A waveguide of width 4 with two bulges

x | 0 | 4 | 7 | 9 | 11 | 17 | 23 | 25 | 26 | 32 | 36 | 40
ceiling | 4 | 2 | 5 | 4 | 4 | 2 | 4 | 6 | 4 | 4 | 2 | 1
floor | 0 | 0 | 1 | 2 | 2 | 0 | −1 | 0 | −1 | −2 | −2 | −3

Two hard walls run straight between these heights, and level beyond them. Bound the eigenvalues λₙ of −∇² below the continuum.

Bounds are rounded outwards (lower ones down, upper ones up), and all levels with the potential V are rounded down. Gaps and percentages come from the printed numbers.

The continuum's edge is π²/16 = 0.6168503. A cross-section of width w costs at least V = π²/w², so the lowest level of −f″ + Vf is a lower bound. Trial states f(x) times the local transverse ground state instead see W = V + (π²(a² + ab + b²)/3 + (a − b)²/4)/w², where a and b are the floor's and ceiling's slopes. So every level of −f″ + Wf is an upper bound (Born–Huang).

x | w | a, b | Ww²
0 to 4 | 4 to 2 | 0, −1/2 | 13π²/12 + 1/16 = 10.75
4 to 7 | 2 to 4 | 1/3, 1 | 40π²/27 + 1/9 = 14.73
7 to 9 | 4 to 2 | 1/2, −1/2 | 13π²/12 + 1/4 = 10.94
9 to 11 | 2 | 0, 0 | π² = 9.870
11 to 17 | 2 | −1/3, −1/3 | 10π²/9 = 10.97
17 to 23 | 2 to 5 | −1/6, 1/3 | 37π²/36 + 1/16 = 10.21
23 to 25 | 5 to 6 | 1/2, 1 | 19π²/12 + 1/16 = 15.69
25 to 26 | 6 to 5 | −1, −2 | 10π²/3 + 1/4 = 33.15
26 to 32 | 5 to 6 | −1/6, 0 | 109π²/108 + 1/144 = 9.968
32 to 36 | 6 to 4 | 0, −1/2 | 13π²/12 + 1/16 = 10.75
36 to 40 | 4 | −1/4, −1/4 | 17π²/16 = 10.49

At the energy edge − κ², the solution that decays on the left starts with f′/f = κ. By Sturm, a level lies lower exactly if f has a node or ends with f′/f < −κ. In unit steps, integrate with each step's least V at κ = 0.53, and with its largest W at κ = 0.44. The integration carries unrounded values.

to x | w there | least V | f′/f | largest W | f′/f
1 | 7/2 | 0.617 | 0.530 | 0.878 | 0.604
2 | 3 | 0.806 | 0.642 | 1.195 | 0.824
3 | 5/2 | 1.097 | 0.827 | 1.721 | 1.102
4 | 2 | 1.579 | 1.080 | 2.689 | 1.482
5 | 8/3 | 1.388 | 1.032 | 3.683 | 1.796
6 | 10/3 | 0.888 | 0.800 | 2.072 | 1.317
7 | 4 | 0.617 | 0.610 | 1.326 | 0.997
8 | 3 | 0.617 | 0.556 | 1.216 | 0.907
9 | 2 | 1.097 | 0.807 | 2.736 | 1.484
10 | 2 | 2.467 | 1.415 | 2.467 | 1.433
11 | 2 | 2.467 | 1.458 | 2.467 | 1.430
12 | 2 | 2.467 | 1.460 | 2.742 | 1.518
13 | 2 | 2.467 | 1.460 | 2.742 | 1.522
14 | 2 | 2.467 | 1.460 | 2.742 | 1.523
15 | 2 | 2.467 | 1.460 | 2.742 | 1.523
16 | 2 | 2.467 | 1.460 | 2.742 | 1.523
17 | 2 | 2.467 | 1.460 | 2.742 | 1.523
18 | 5/2 | 1.579 | 1.148 | 2.552 | 1.462
19 | 3 | 1.097 | 0.915 | 1.633 | 1.135
20 | 7/2 | 0.806 | 0.737 | 1.134 | 0.890
21 | 4 | 0.617 | 0.594 | 0.833 | 0.701
22 | 9/2 | 0.487 | 0.471 | 0.638 | 0.545
23 | 5 | 0.395 | 0.362 | 0.504 | 0.407
24 | 11/2 | 0.326 | 0.258 | 0.628 | 0.433
25 | 6 | 0.274 | 0.154 | 0.519 | 0.370
26 | 5 | 0.274 | 0.079 | 1.326 | 0.833
27 | 31/6 | 0.370 | 0.104 | 0.399 | 0.439
28 | 16/3 | 0.347 | 0.104 | 0.373 | 0.269
29 | 11/2 | 0.326 | 0.086 | 0.350 | 0.152
30 | 17/3 | 0.307 | 0.052 | 0.330 | 0.048
31 | 35/6 | 0.290 | 0.005 | 0.310 | −0.066
32 | 6 | 0.274 | −0.057 | 0.293 | −0.218
33 | 11/2 | 0.274 | −0.128 | 0.356 | −0.369
34 | 5 | 0.326 | −0.158 | 0.430 | −0.573
35 | 9/2 | 0.395 | −0.119 | 0.531 | −1.049
36 | 4 | 0.487 | 0.029 | 0.672 | −26.9
37 | 4 | 0.617 | 0.279 | 0.655 | node
38 | 4 | 0.617 | 0.427 | 0.655 | –
39 | 4 | 0.617 | 0.492 | 0.655 | –
40 | 4 | 0.617 | 0.516 | 0.655 | –

The first ends above −0.53 with no node, so no level is below 0.3359. The second has a node, so λ₁ ≤ 0.4233. These and finer steps give these levels, where with V only the first is a bound:

step | levels with V | with W
1 | 0.3463, 0.4439, 0.6000 | 0.4168
1/4 | 0.3597, 0.4656, 0.61507 | 0.4021, 0.6069
1/32 | 0.3638, 0.4726 | 0.3980, 0.5992

Cutting off a lead 1.5 widths down with a Robin wall of coefficient κ leaves a tail that costs at least its threshold minus κ². So λₙ is at least the smaller of that and the cut region's n-th level, which finite elements bound by Lehmann–Goerisch. The same functions, with tails that decay at the rate κ, give upper bounds. Binding is the edge minus the upper bound.

n | κ | lower | upper | binding/edge | gap/binding
1 | 0.4804 | 0.385930 | 0.385931 | 37.4% | 0.00043%
2 | 0.2941 | 0.530314 | 0.530319 | 14.0% | 0.0058%

Neumann cuts at x = 0 and 40 leave level 3 at or above 0.6468, so exactly two levels lie below the edge. Of the binding energies of the first two, in steps of 1/32, V gives 110% and 167%, and W gives 95% and 20%.